Band bottom of a tetragonal array of quantum dots with space group P4/nmm

A particle in the infinite continuum has H = −∇²/(4π²) + V. The cell is spanned by perpendicular vectors of lengths 1, 1 and 0.8. With centres in fractional coordinates, V = −1 in cubes of side 0.46 (parallel to the axes) centred at (1/4, 1/4, 0.15) and (3/4, 3/4, 0.85); and V = 0 elsewhere. Bound its least energy E₀.

Bounds are rounded outwards (lower ones down, upper ones up), and each term in a sum's upper bound is rounded up. Percentage widths come from the printed numbers.

The cubes fill f = 2×0.46³/0.8 ≈ 0.24334 of the cell. So ⟨V⟩ ≈ −0.24334, its variance is σ² ≈ 0.1841256, and −1 ≤ E₀ ≤ −0.2433. Wave vectors are listed in the reciprocal basis, so exp(2πi G·r) is periodic for integers G = (h, j, l), and |G|² = h² + j² + 1.5625l². The ground state is periodic, and every wave but the constant has kinetic energy t = |G|² ≥ 1. Temple's bound is ⟨V⟩ − σ²/(1 − 1 − ⟨V⟩) ≥ −1.000, no better than min V. Capping all those t at 1 lowers H to 1 + V minus the projector on the constant. So E is a lower bound if 1 + V − E is positive, with harmonic mean at least 1. At E = −0.4933 that mean is 1/(0.24334/0.4933 + 0.75666/1.4933) ≈ 1.00001.

The Fourier coefficients are V(G) = V f F S, where F is the product of sin x/x at x = π × side × each Cartesian component of G, and S is the mean of exp(−2πi G·r) over the centres. Let w sum |V(G)|² over a set of equivalent G, so that by Parseval the w total σ². Among the first shells, it vanishes for (1, 0, 0) and (2, 1, 0). Off the constant, H ≥ t − 1, so by the Schur complement any E below 0 with Σ w/(t − 1 − E) ≤ ⟨V⟩ − E is a lower bound. Try E = −0.3342, with F and w calculated from unrounded values:

G | count | t | F | S | w | w/(t − 0.6658) ≤
(0, 0, 1) | 2 | 1.5625 | 0.538 | 0.588 | 0.01186 | 0.01323
(1, 1, 0) | 4 | 2 | 0.471 | −1 | 0.05261 | 0.03944
(1, 0, 1) | 8 | 2.5625 | 0.370 | −0.809 | 0.04234 | 0.02233
(1, 1, 1) | 8 | 3.5625 | 0.254 | −0.588 | 0.01053 | 0.00364
(2, 0, 0) | 4 | 4 | 0.086 | −1 | 0.00175 | 0.00053
(2, 0, 1) | 8 | 5.5625 | 0.046 | −0.588 | 0.000351 | 0.00008

The remaining 0.06468, or 35% of σ², has t ≥ 6.25 and adds at most 0.01159. The total, 0.09084, is under ⟨V⟩ − E ≥ 0.09085, so E₀ ≥ −0.3342, which beats −0.4933.

Now keep all waves below t = Λ, and write [g] for a function's matrix in them. Schur's bound subtracts ([V²] − [V]²)/(Λ − 1 − E) from [V]. Capping the kinetic energy at Λ replaces [V] by [1/(Λ + V − E)]⁻¹ − Λ + E, since a positive g is at least [1/g]⁻¹. Either way, E is a lower bound if t plus that matrix has no eigenvalue below E.

waves | Λ | Ritz (upper) | Schur | capped | width/(⟨V⟩ − E₀) | time
1 | 1 | −0.24 | −0.57 | −0.50 | 386% | 3 ms
19 | 3.56 | −0.300 | −0.336 | −0.330 | 45% | 4 ms
47 | 6.25 | −0.307 | −0.321 | −0.320 | 19% | 6 ms
153 | 13 | −0.3095 | −0.3139 | −0.3137 | 6.2% | 26 ms
395 | 24.25 | −0.3103 | −0.3121 | −0.3120 | 2.5% | 0.2 s
1011 | 45 | −0.31074 | −0.31138 | −0.31137 | 0.93% | 2.7 s

So −0.31137 ≤ E₀ ≤ −0.31074. The table's percentages take ⟨V⟩ − E₀ as 0.0674. From 153 waves on, the width falls about as Λ^−1.5. The Ritz state has kinetic energy 0.077, and 39% of its weight in the cubes, which fill 24%.

Second-order perturbation theory has Σw/t ≈ 0.00759 + 0.02631 + 0.01652 + 0.00296 + 0.00044 + 0.00006, plus at most 0.01035. Its energy, in [−0.3076, −0.2972], is provably too high.

At other strengths:

V scaled by | ⟨V⟩ | capped, one wave | E₀ from 395 waves
−1 | 0.2433 | 0.1301 | [0.1948, 0.1961]
0.25 | −0.0608 | −0.0739 | [−0.06463, −0.06453]
1 | −0.2433 | −0.4933 | [−0.3120, −0.3103]
4 | −0.9734 | −3.2954 | [−2.221, −2.199]